The saturation field of the spin-½ Heisenberg three-leg ladder

Each cell n ∈ ℤ has spins aₙ, bₙ and cₙ of length ½ (ħ = 1), and

H = H₀ − h Sᶻ_total, with H₀ = Σₙ [aₙ·aₙ₊₁ + bₙ·bₙ₊₁ + cₙ·cₙ₊₁ + 0.5 (aₙ·bₙ + bₙ·cₙ)].

Bracket h_sat, the least h at which the polarized state is a ground state.

Upper bounds are rounded up, after adding a tiny safety margin.

The polarized state has ⟨H₀⟩ = 3 × 1/4 + 2 × 0.5 × 1/4 = 1 per cell. A magnon (one spin lowered by a step) of momentum k costs an eigenvalue of h + T, where the Hermitian matrix T has

T_aa = −1.25 + cos k, T_bb = −1.5 + cos k, T_cc = −1.25 + cos k, T_ab = 0.25, T_ac = 0, T_bc = 0.25.

With u = cos k, det(h + T) = (h + u − 1)(h + u − 1.75)(h + u − 1.25). This is h(h − 0.75)(h − 0.25) at k = 0 and (h − 2)(h − 2.75)(h − 2.25) at k = π. Over all k, the largest root in h occurs at k = π. Below it a magnon lowers the energy, so h_sat ≥ h₁ = 2.75, where det(h + T) = (u + 1)(u + 1.5)(u + 1.75).

For each spin let ν = ½ − Sᶻ and β = S⁺. Then, summing the quadratic form over sites, H = const + β†(h + T)β + V, with

V = Σₙ [ν(aₙ)ν(aₙ₊₁) + ν(bₙ)ν(bₙ₊₁) + ν(cₙ)ν(cₙ₊₁) + 0.5 [ν(aₙ)ν(bₙ) + ν(bₙ)ν(cₙ)]].

At h = 2.75, with |A|² = A†A, β†(h + T)β = Σₙ [(1/2) |a⁺ₙ + a⁺ₙ₊₁|² + (1/2) |b⁺ₙ + b⁺ₙ₊₁|² + (1/2) |c⁺ₙ + c⁺ₙ₊₁|² + (1/8) |2a⁺ₙ + b⁺ₙ|² + (1/8) |b⁺ₙ + 2c⁺ₙ|²]. Every part is nonnegative at h₁, so h_sat = h₁ exactly.

For comparison, H is the sum of the translates of

K = a₁·a₂ + b₁·b₂ + c₁·c₂ + (1/4) (a₁·b₁ + a₂·b₂ + b₁·c₁ + b₂·c₂) − h[(1/2) (aᶻ₁ + aᶻ₂ + bᶻ₁ + bᶻ₂ + cᶻ₁ + cᶻ₂)],

whose polarized state lies below all its states with 1, 2, 3 and 4 magnons beyond h ≈ 2.75000, 2.444, 2.202 and 1.222 respectively (no larger number needs more than the highest of these), so h_sat ≤ 2.75001.

With coupling g on aₙ·bₙ + bₙ·cₙ, the cluster c₁…a₄ confirms each h₁ as h_sat to 0.00001:

g | h₁ | reached at
−0.5 | 2 | k = π
0.25 | 2.375 | k = π
0.75 | 3.125 | k = π
1 | 3.5 | k = π
1.5 | 4.25 | k = π
2 | 5 | k = π